Closed-form bounds for a C₁₂H₁₂ hydrocarbon with one square in the Hubbard model

The molecule is C₁₂H₁₂, with the SMILES C=CC(C=C)=CC(=C)C1=CC=C1. Its 12 carbons, numbered in that order, have one π orbital each, and the 12 bonds are 1–2–3–4–5, 6–7–8, 9–10–11–12, 3–6, 7–9 and 9–12. The Hamiltonian is H = −t Σ hᵢⱼ + U Σ nᵢ↑nᵢ↓, where hᵢⱼ = Σσ (c†ᵢσ cⱼσ + h.c.) hops along a bond. Here t = 1 and U = 12, so energies are in units of t.

We bracket E₀, the lowest energy of this finite lattice model with 12 π electrons, from the bond graph and its spectrum. Working figures are rounded, while bounds come from interval arithmetic.

Bounds are rounded outwards (lower ones down, upper ones up), and working figures to the nearest. Gaps and percentages come from the printed bounds, and a percentage after “at least” is rounded down.

The graph is bipartite, with the six atoms 1, 3, 5, 7, 10 and 12 on one sublattice and six on the other, so by Lieb's theorem the ground state has spin 0. Its adjacency matrix A has two zero eigenvalues, and the others are ±x, where y = x² solves y⁵ − 12y⁴ + 49y³ − 80y² + 48y − 6 = 0. So x = 2.28409, 1.95040, 1.34611, 1 and 0.40847. Dropping the repulsion gives E₀ ≥ −2Σx ≥ −13.979.

Langer and Mattis's bound splits H − 36 by spin, into two copies of Tσ + 3Σsᵢ(nᵢσ − ½), where Tσ is one spin's hopping and sᵢ = 2nᵢ,−σ − 1 = ±1 is conserved. With s the diagonal matrix of those signs, each is at least −½tr√(A² + 9 − 3(As + sA)). Changing sign on one sublattice reverses only the last term, so by concavity it can be dropped:
E₀ ≥ 36 − tr√(A² + 9) ≈ 36 − 2(3.77055 + 3.57828 + 3.28816 + 3.16228 + 3.02768) − 2×3 = −3.65390, and the certified bound is E₀ ≥ −3.654.

Counting closed walks avoids the eigenvalues. From tr A² = 24, Jensen's inequality gives E₀ ≥ 36 − 12√(2 + 9) ≥ −3.800. The graph has 12 bonds, 15 two-bond paths, 18 three-bond paths, three three-armed stars, one 4-cycle and one tailed 4-cycle, so tr A⁴ = 2×12 + 4×15 + 8×1 = 92 and tr A⁶ = 2×12 + 12×15 + 6×18 + 12×3 + 48×1 + 12×1 = 408. The Gauss rule with these moments of y = x² has nodes at the roots of 33y² − 168y + 83, 0.5544 and 4.5365, with weights 7.6437 and 4.3563. It can only overestimate √(y + 9), whose fourth derivative is negative, so E₀ ≥ −3.655, which recovers 99% of the 0.146 that Jensen lost.

For upper bounds, let the two spins fill the negative levels of −A with opposite staggered potentials ±Δ. At Δ = 5.8, with ω = √(x² + Δ²), each eigenvalue ±x contributes −x²/ω to the hopping energy and Δ/ω to the total staggered moment.

x | eigenvalues | ω | x²/ω | Δ/ω
2.28409 | 2 | 6.23354 | 0.83693 | 0.93045
1.95040 | 2 | 6.11916 | 0.62166 | 0.94784
1.34611 | 2 | 5.95416 | 0.30433 | 0.97411
1.00000 | 2 | 5.88558 | 0.16991 | 0.98546
0.40847 | 2 | 5.81437 | 0.02870 | 0.99753
0.00000 | 2 | 5.80000 | 0.00000 | 1.00000

The hopping energy is −3.92306, and the moment per atom is m = 0.972565. Each atom's double occupancy is (1 − mᵢ²)/4, and uneven moments only lower the total, so this spin-density wave's repulsion is at most 36(1 − m²) ≈ 1.94822, and E₀ ≤ −1.974. A self-consistent unrestricted determinant reaches −1.978, with |n↑ − n↓| = 0.99 (1, 5, 8), 0.97 (2, 4, 6, 10, 11, 12) and 0.96 (3, 7, 9) on the atoms in brackets.

A product of singlets puts the two-electron ground state on 1–2, 3–6, 4–5, 7–8, 9–12 and 10–11 (6 − √40 = −0.3246 each). The other six bonds average to zero, so E₀ ≤ −1.947.

With the unrestricted determinant, −3.654 ≤ E₀ ≤ −1.978, a gap of 85% of that state's binding energy from separate atoms. A Lanczos vector over 853,776 determinants reaches −2.713, so at least 43% of that gap is on the upper side. Redoing the closed-form constructions at other U gives:

U | E₀ ≥ | ≤ spin-density wave | ≤ product of singlets | gap to the best of these
0.5 | −12.808 | −12.531 | −10.593 | 2.2%
1 | −11.786 | −11.116 | −9.369 | 6.0%
2 | −10.103 | −8.602 | −7.416 | 17%
4 | −7.714 | −5.401 | −4.970 | 43%
8 | −5.036 | −2.916 | −2.832 | 73%
16 | −2.842 | −1.489 | −1.477 | 91%